Five protons in the 0h11/2 shell with an attraction in J = 8 pairs alone: bounds on the lowest I = 3/2 level

Five protons occupy one j = 11/2 orbit, a finite basis of 12 states. In MeV,
H = −n₈,
where n_J counts the pairs of angular momentum J = 0, 2, …, 10. The lowest level thus has as many J = 8 pairs as its quantum numbers permit. Bound E, the lowest of the two levels with total spin I = 3/2.

Bounds are rounded outwards (lower ones down, upper ones up). Gaps and percentages come from the printed numbers.

⟨H⟩ depends only on the mean n_J ≥ 0, so minimizing it under any conditions that every state obeys bounds E from below. There are 5·4/2 = 10 pairs, so E ≥ 10·(−1) = −10. Written as a sum over pairs, I² fixes X = 6 n₂ + 20 n₄ + 42 n₆ + 72 n₈ + 110 n₁₀ at I(I + 1) + 5·3·j(j + 1) = 15/4 + 2145/4 = 540. These sum rules give −7.50, at n₀ = 5/2 and n₈ = 15/2.

The square of the rank-k multipole operator (k = 2, …, 11) can't be negative. Recoupled into pairs, it is G_k = 5 + 2 Σ R_k(J) n_J ≥ 0, with R_k(J) = −12{11/2 11/2 J; 11/2 11/2 k} (a 6j symbol). With v particles unpaired (the seniority), the quasi-spin Casimir gives n₀ = (5 − v)(9 − v)/24. The levels divide into 1 with v = 3 and 1 with v = 5, so n₀ ≤ 1/2.

Of these 11 inequalities the minimum violates five. Each step imposes the violated one that raises the bound most. Only the closest runners-up are named.
1. Imposing n₀ ≤ 1/2 gives E ≥ −7.32, at n₀ = 1/2, n₂ = 24/11 and n₈ = 161/22. In its place, G₇ (which was −5.9) would give −7.33, G₃ (which was −0.73) would give −7.43 and G₉ (which was −1.2) would give −7.47.
Now all 11 hold. The linear program's multipliers give a certificate, in which no term after the first is negative in this sector. Using Σ n_J = 10,
H = −161/22 + (7/33) n₄ + (6/11) n₆ + (52/33) n₁₀ + (1/11) (1/2 − n₀) − (1/66) (X − 540) ≥ −161/22.
Leaving out one group at a time, the linear program falls to −7.33 without seniority, and can spare the even-rank G_k or the odd-rank G_k.

Trial states in this sector bound E from above. The one of seniority 3, with n_J ≈ 0.50, 0.60, 1.23, 3.68, 2.14, 1.85, gives E ≤ −2.13. One of greatest G₂, with n_J ≈ 0.08, 1.35, 2.13, 2.43, 1.44, 2.58, gives E ≤ −1.43. The best I = 3/2 vector in 48 determinants (30 ms), with n_J ≈ 0.27, 1.26, 0.83, 3.17, 2.86, 1.60, gives E ≤ −2.86. The best vector's excess of 4.46 MeV over −7.32 comes from the certificate's terms (multiplier times value in the unrounded state), led by (52/33)·1.60 for n₁₀ (57%), (6/11)·3.17 for n₆ (39%) and (7/33)·0.832 for n₄ (4%).

For O of the form a†a†a† (T1) or a†a†a (T2), the three-body terms of O†O + OO† ≥ 0 cancel, which leaves 28 matrix conditions on the n_J, of size ≤ 6. Step 1 violates 19, above all T2 at rank 9/2. That one implies 151 n₀ − 43 n₂ + 120 n₄ + 113 n₆ − 34 n₈ − 6 n₁₀ ≥ 0, where step 1 has −267, and this cut alone gives −6.63. With all 28, a minimum (uncertified) has n_J ≈ 0.50, 1.35, 0.42, 1.44, 6.03, 0.27.
conditions | E ≥ | gap | time
sum rules | −7.50 | 464% | <1 ms
linear program | −7.32 | 446% | <1 ms
+ T1 | −6.57 | 371% | 20 ms
+ T2 | −6.03 | 317% | 50 ms
Gaps to the upper bound are shares of the 1 MeV spread of the pair energies. So −6.03 ≤ E ≤ −2.86 MeV, with the lower bound from the T2 row, whose own certificate isn't printed.

Adding ⟨H⟩ ≤ −2.86 and extremizing each n_J encloses its mean in the true lowest state.
J | linear program | + T1, T2
0 | 0.00 to 0.50 | 0.00 to 0.50
2 | 0.00 to 3.37 | 0.08 to 2.47
4 | 0.00 to 4.80 | 0.27 to 3.73
6 | 0.00 to 5.73 | 0.34 to 4.30
8 | 2.86 to 7.32 | 2.86 to 6.03
10 | 0.00 to 2.58 | 0.25 to 2.34